The vertical singlet–triplet gap of boratabenzene, by partitioning

Boratabenzene, C₅H₆B⁻, is the planar ring BH–CH–CH–CH–CH–CH, numbered 1 to 6 in that order. The ring atoms lie on a circle in the yz plane, with z pointing from its centre to B1 and numbers increasing from +z towards +y, and outside bonds are radial. Its bonds, and their symmetric copies, are B1–C2 = 1.52, C2–C3 = 1.40, C3–C4 = 1.41, B–H = 1.19 and C–H = 1.09 Å. Ĥ is the Coulomb Hamiltonian of 6 π electrons (36 more are frozen) in 6 orbitals: π₁² π₂² π₃² of Hartree–Fock (RHF) in cc-pVDZ, and the 3 virtual π combinations closest to the STO-3G space. Its rounded integrals define a finite-basis problem, not the continuum one. Energies are in mEh, with totals counted from E(RHF) = −217.524 Eh. The Fock levels are π₁ −270 (28% on C4), π₂ −132 (26% each on C3 and C5), π₃ −67 (32% on C4), π₄ 456 (26% each on C2 and C6), π₅ 481 (41% on B1) and π₆ 682 (29% on B1). Percentages are uncertified weights of orbitals on atoms and, below, of vectors in excitations i → a of the RHF determinant (only the largest are listed). The active orbitals are then relaxed to minimize the mean energy of the two states below (CASSCF), and keep their names.

Bound G = E(triplet) − E(singlet) between the lowest states of each spin in these orbitals (labels in C₂v), from growing sets of perturbatively selected configurations. Bounds are rounded outwards. Widths are taken from the printed bounds; other table entries, intermediate steps and diagnostics use unrounded values.

As an exception, the bounds on G come from the printed bounds on the two energies. The Ritz bound U is rounded up.

Each set starts from the heaviest configuration in its spin's lowest state, as found by an untimed diagonalization. The kept configurations give a Ritz bound U, with residual r. Replacing Ĥ's block among the others by anything smaller gives a lower bound, as a small Schur complement. Two choices are a flat floor q, and a scaled diagonal U + κ(D − U), with D each configuration's mean energy. The best q and κ are found from that whole block, and proved by Cholesky factorizations. For small r, the scaled bound is usually about U − e₂/κ, where e₂ = Σr²/(D − U) is the second-order correction.

The singlet (95 ¹A₁ states) starts from RHF's occupations. Its largest second-order terms are 13.6 (π₂ π₃ → π₄ π₅), 9.95 (π₂² → π₄²) and 7.28 (π₃² → π₅²). With a residual norm of 201.80 and q = 179, the flat bound is 90.71 − √(88.29² + 201.80²) ≈ −129.6.
kept | ms | U | ‖r‖ | q | flat bound | e₂ | κ | scaled bound | state that limits κ
1 | 9 | 2.5 | 202 | 179 | −129.6 | 61.1 | 0.37 | −109.4 | 18% π₁ → π₅
3 | 7 | −9.9 | 182 | 197 | −121.0 | 45.1 | 0.40 | −98.9 | 27% π₃² → π₅²
8 | 7 | −35.2 | 142 | 202 | −112.4 | 22.1 | 0.51 | −78.3 | 8.3% π₁ π₃ → π₅ π₆
14 | 9 | −45.0 | 118 | 212 | −103.1 | 13.8 | 0.54 | −72.4 | 11% π₂² π₃² → π₄² π₅²
25 | 7 | −56.1 | 63.8 | 309 | −70.0 | 3.24 | 0.64 | −61.9 | 9.4% π₁ π₃² → π₄² π₅
43 | 9 | −58.6 | 44.2 | 402 | −63.9 | 1.39 | 0.71 | −60.9 | 10% π₁ π₃² → π₄² π₆
With 25 kept, the scaled bound is 1.6 under the uncertified −60.292, and the flat one 9.7. Plain U − e₂ is no bound: with 1 kept it gives −58.6, above that −60.292.

The triplet (93 ³A₁ states) starts from π₃ → π₅. Left outside is a state that is 85% π₂ → π₄, too low for a useful κ. With a residual norm of 199.25 and q = 115, the flat bound is 137.01 − √(22.01² + 199.25²) ≈ −63.5.
kept | ms | U | ‖r‖ | q | flat bound | e₂ | κ | scaled bound | state that limits κ
1 | 4 | 159.1 | 199 | 115 | −63.5 | – | – | – | 85% π₂ → π₄
3 | 4 | 146.8 | 187 | 126 | −53.2 | – | – | – | 85% π₂ → π₄
8 | 8 | 125.4 | 169 | 243 | 2.0 | 41.5 | 0.32 | 34.8 | 44% π₁ → π₅
21 | 7 | 109.1 | 146 | 428 | 43.9 | 28.2 | 0.52 | 54.8 | 18% π₂ π₃² → π₄ π₅²
26 | 7 | 101.5 | 134 | 519 | 55.5 | 21.0 | 0.59 | 62.5 | 9.6% π₁² → π₅ π₆
42 | 9 | 84.1 | 83.8 | 717 | 71.8 | 6.45 | 0.71 | 74.1 | 15% π₁ π₂ → π₄ π₆
With 26 kept, the scaled bound is 14 under the uncertified 76.917, and the flat one 21. Plain U − e₂ is no bound: with 8 kept it gives 83.9, above that 76.917. Ignoring the signs outside the kept 26, as Gershgorin's discs do, would cut κ from 0.59 to 0.08.

Factorizations show that no other symmetry of either spin in this space falls below its bound. Row by row, with the better lower bound, G lies in [−66.0, 268.5], [−43.3, 245.7], [70.0, 203.7], [99.8, 181.5], [118.6, 163.4] and [132.7, 145.0]. The last is [3.61, 3.95] eV, with a width of 9.0% of the uncertified |G| = 137.2 mEh. In this space the singlet is lower, as row 3 is the first to show.